15 free fermions in a floor plan of eight rectangles

· · A ·
· · B C
D E F G
H · · ·

The lettered columns are 3, 1, 2 and 3 wide, and the rows, from the top, 1, 2, 1 and 3 high. Spinless fermions fill the lowest 15 levels λₙ of the continuum −∇² in their union, which has hard walls. Bound each level and the total energy. What would spin change?

Bounds are rounded outwards (lower ones down, upper ones up). Gaps and percentages come from the printed bounds.

With area 30, the Li–Yau bound on the sum is 2π×15²/30 ≥ 47.12. Cutting the region into rectangles, and freeing each side that isn't entirely wall, lowers every level. A rectangle's levels are π² times the sum of (half-waves/length)² along x and y:

piece | size | hard on | levels/π²
AB | 2×3 | left, top | (1/4)² + (1/6)² = 13/144; (1/4)² + (1/2)² = 5/16; (3/4)² + (1/6)² = 85/144; (1/4)² + (5/6)² = 109/144; too high: (3/4)² + (1/2)² = 13/16
CG | 3×3 | right, bottom, top | (1/6)² + (1/3)² = 5/36; (1/2)² + (1/3)² = 13/36; (1/6)² + (2/3)² = 17/36; (1/2)² + (2/3)² = 25/36; too high: (5/6)² + (1/3)² = 29/36
DH | 3×4 | left, bottom, top | (1/6)² + (1/4)² = 13/144; (1/6)² + (1/2)² = 5/18; (1/2)² + (1/4)² = 5/16; (1/2)² + (1/2)² = 1/2; (1/6)² + (3/4)² = 85/144; (5/6)² + (1/4)² = 109/144; too high: (1/2)² + (3/4)² = 13/16
E | 1×1 | bottom, top | too high: 0 + 1 = 1
F | 2×1 | bottom | 0 + (1/2)² = 1/4; (1/2)² + (1/2)² = 1/2; too high: 1 + (1/2)² = 5/4

Hard partitions raise every level:

piece | size | levels/π²
A | 2×1 | too high: (1/2)² + 1 = 5/4
BCFG | 5×3 | (1/5)² + (1/3)² = 34/225; (2/5)² + (1/3)² = 61/225; (3/5)² + (1/3)² = 106/225; (1/5)² + (2/3)² = 109/225; (2/5)² + (2/3)² = 136/225; (4/5)² + (1/3)² = 169/225; (3/5)² + (2/3)² = 181/225; (1/5)² + 1 = 26/25; too high: (4/5)² + (2/3)² = 244/225
DH | 3×4 | (1/3)² + (1/4)² = 25/144; (1/3)² + (1/2)² = 13/36; (2/3)² + (1/4)² = 73/144; (1/3)² + (3/4)² = 97/144; (2/3)² + (1/2)² = 25/36; (2/3)² + (3/4)² = 145/144; 1 + (1/4)² = 17/16; too high: (1/3)² + 1 = 10/9
E | 1×1 | too high: 1 + 1 = 2

Crouzeix–Raviart levels μₙ on triangles of diameter at most h give 1/λₙ ≤ 1/μₙ + (0.1893h)² (Liu). This proves λ₂₀ ≥ 11.2, which lets the Lehmann–Goerisch method turn 19 piecewise polynomial Ritz functions into lower bounds. Level by level, there are four lower bounds and two upper ones:

n | ≥ cut | ≥ enclosing 9×7 box | ≥ Liu | ≥ Lehmann | ≤ Ritz | ≤ partitioned
1 | 0.891 | 0.323 | 1.399 | 1.40676 | 1.40677 | 1.492
2 | 0.891 | 0.688 | 1.696 | 1.70368 | 1.70369 | 1.714
3 | 1.370 | 0.927 | 2.467 | 2.48368 | 2.48369 | 2.676
4 | 2.467 | 1.293 | 3.500 | 3.53027 | 3.53028 | 3.565
5 | 2.741 | 1.298 | 3.904 | 3.94266 | 3.94268 | 4.650
6 | 3.084 | 1.902 | 4.529 | 4.57768 | 4.57770 | 4.782
7 | 3.084 | 1.934 | 4.900 | 4.95148 | 4.95151 | 5.004
8 | 3.564 | 2.150 | 5.209 | 5.26463 | 5.26465 | 5.966
9 | 4.660 | 2.300 | 6.425 | 6.52554 | 6.52562 | 6.649
10 | 4.934 | 2.755 | 6.642 | 6.74223 | 6.74231 | 6.854
11 | 4.934 | 2.909 | 6.667 | 6.75814 | 6.75820 | 7.414
12 | 5.825 | 3.247 | 7.142 | 7.25505 | 7.25527 | 7.940
13 | 5.825 | 3.344 | 7.860 | 7.99300 | 7.99315 | 9.939
14 | 6.853 | 3.710 | 9.177 | 9.38787 | 9.38861 | 10.265
15 | 7.470 | 3.762 | 9.571 | 9.78269 | 9.78374 | 10.487

Below, bracketing sums the cut and partitioned columns, and the finer Liu row and the last row sum theirs. The other rows are separate runs. Rows with a polynomial degree use Lehmann–Goerisch and Ritz, on meshes that are plain or graded towards the re-entrant corners. Liu's totals are compared with the last upper bound.

method | size | total ≥ | total ≤ | gap/upper | time
bracketing | 5 and 4 pieces | 58.5 | 89.4 | 35% | –
Liu, h = 0.79 | 382 edges | 67.38 | – | 18% | 50 ms
Liu, h = 0.20 | 6424 edges | 81.08 | – | 1.5% | 0.9 s
degree 2 | 111 functions | no bound, as Ritz value 19 is 12.45 | 87.30 | – | 10 ms
degree 3 | 268 functions | 76.5 | 82.8 | 7.6% | 40 ms
degree 3, graded | 574 functions | 77.7 | 82.6 | 5.9% | 70 ms
degree 5, graded | 2526 functions | 82.3053 | 82.3079 | 0.0032% | 0.3 s

With spin ½, the 15 particles can share orbitals.

up, down | lower | upper | share of the polarized energy
14, 1 | 73.929 | 73.931 | 90%
13, 2 | 66.245 | 66.246 | 80%
12, 3 | 60.735 | 60.737 | 74%
11, 4 | 57.011 | 57.012 | 69%
10, 5 | 54.195 | 54.197 | 66%
9, 6 | 52.031 | 52.032 | 63%
8, 7 | 50.457 | 50.458 | 61%